Rotational levels of ²⁴Mg¹²⁰Sn up to J = 80

For the ³Σ⁻ state of ²⁴Mg¹²⁰Sn, with electron spin ignored, let ρ = r/(2.769 Å) > 0 be the scaled bond length and z = 1 − 1/ρ. At rotational quantum number J, in cm⁻¹,

H_J = 0.11(−d²/dρ² + J(J + 1)/ρ²) + V, V = 111400z² − 168000z³ − 222000z⁴ − 619000z⁵ + 5600000z⁶.

The constant B = 0.11 belongs to the reduced mass 19.987 u. V was fitted to CCSD(T)/def2-TZVPP energies from 2.48 to 3.34 Å (rms error 2 cm⁻¹ about its unrounded minimum) and made to keep a single well outside that range; the rounded numbers define H_J.

Bound the lowest eigenvalue E(J) for J ≤ 80, and the rotational constant B₀ = 0.11⟨1/ρ²⟩ of the J = 0 state. All claims are about this model, not about experiment.

Bounds, including the coefficients of linear ones, the range of B₀'s percentage change and any figure marked "at least", are rounded outwards (lower ones down, upper ones up). Gaps and percentages come from the printed numbers.

By Sturm's theorem V ≥ 67610(z − 0.00044)² − 0.04 for all z < 1. The right side is Kratzer's potential, 67610/ρ² − 135160.5/ρ + 67550.48. Its 1/ρ² term joins the centrifugal one, leaving a Coulomb problem at any J. With g = 67610/0.11 = 614636.364 and n = ½ + √(g + (J + ½)²),

E(J) ≥ 67610·0.99956²·(1 − g/n²) − 0.04.

At J = 0, n = 784.487636 and E ≥ 86.0; at J = 80, n = 788.609519 and E ≥ 789.4. The curve 67000z², also under V and with its own g = 609090.909, gives a lower bound β on the next level when n is raised by 1.

Trial functions ρ^p exp(−bρ) have rational moments. For J = 0 take p = 1002.14 and b = 1000, so that (2004.28 − k)⟨zᵏ⁺¹⟩ = (4.28 − 2k)⟨zᵏ⟩ + k⟨zᵏ⁻¹⟩ and ⟨z⟩ = 0.00214, ⟨z²⟩ = 0.00050161, ⟨z³⟩ = 2.20×10⁻⁶, ⟨z⁴⟩ = 7.50×10⁻⁷, ⟨z⁵⟩ = 3.01×10⁻⁹ and ⟨z⁶⟩ = 1.87×10⁻⁹. The kinetic energy is 0.11·1000²/2003.28 = 54.910 and ⟨V⟩ = 55.880 − 0.370 − 0.167 − 0.002 + 0.010. The sum ε, rounded up below, is an upper bound, and with the variance σ² Temple's lower bound is ε − σ²/(β − ε).

J | Kratzer's bound | p | b | ε | σ² | β | Temple's bound
0 | 86.0 | 1002.14 | 1000 | 110.27 | 21.8 | 256.8 | 110.11
20 | 132.1 | 1002.6 | 1000 | 156.27 | 21.7 | 302.7 | 156.11
40 | 265.4 | 998.8 | 995 | 289.69 | 22.1 | 435.7 | 289.53
60 | 485.1 | 995.8 | 990 | 509.88 | 22.4 | 654.7 | 509.71
80 | 789.4 | 988.6 | 980 | 815.76 | 23.2 | 958 | 815.58

At J = 80 the gap between the bounds, relative to the rotational energy 705.5, is 3.7% with Kratzer's curve (200 ms) and 0.026% with Temple's (90 ms, given β). Mixing in the powers ρ^(p−2) to ρ^(p+2) gives [815.71642, 815.71658], or 2.3×10⁻⁵% (4 ms, given β, p and b), and with ρ^(p−4) to ρ^(p+4) the gap is 1.4×10⁻⁷% (9 ms). Those nine functions give 110.228284 ≤ E(0) ≤ 110.228286, 156.234220 ≤ E(20) ≤ 156.234221, 289.651157 ≤ E(40) ≤ 289.651158, 509.835546 ≤ E(60) ≤ 509.835547 and 815.716559 ≤ E(80) ≤ 815.716560.

H_J is linear in λ = J(J + 1), so E is a minimum of linear functions and concave in λ. It lies above the chord from λ = 0 to 6480, and below the line given by the J = 0 trial function, whose ⟨1/ρ²⟩ is 2000²/(2004.28·2003.28). For all 81 values of J at once,

110.228 + 0.108871λ ≤ E(J) ≤ 110.27 + 0.109586λ.

At J = 40 (λ = 1640) this reads 288.77644 ≤ E ≤ 289.99104. The chord loses 0.87 there, against 24 for Kratzer's curve.

B₀ is the slope at λ = 0, so it lies between the slopes of the chords on either side. The operator is just as well defined for the unphysical λ = ±¼. Thirteen functions give E ≥ 110.2008890908 at λ = −¼, E ≤ 110.2282850839 at 0 and E ≥ 110.2556810631 at ¼, so 0.109583916 ≤ B₀ ≤ 0.109583973. Zero-point motion thus changes the rotational constant of ²⁴Mg¹²⁰Sn by −0.3783% to −0.3782%. Dunham's first-order estimate, with ω = 2√(0.11·111400) and a₁ = −168000/111400 − 2, is B + 3B²(1 + a₁)/ω = 0.10958878, too high by at least 4.8×10⁻⁶.

Concavity also makes the rigid rotor E(0) + B₀λ an upper bound. Its certified excess, beside the usual centrifugal estimate (0.11²/111400)λ², is:

J | excess | estimate
20 | [0.019307, 0.019335] | 0.019160
40 | [0.294748, 0.294845] | 0.29214
60 | [1.46986, 1.47009] | 1.4550
80 | [4.61549, 4.61588] | 4.5609

At J = 80 the estimate is too low by at least 0.054.

Gaps and ratios use the printed bounds unless stated. Intermediate decimals and uncertified values are each rounded from full precision.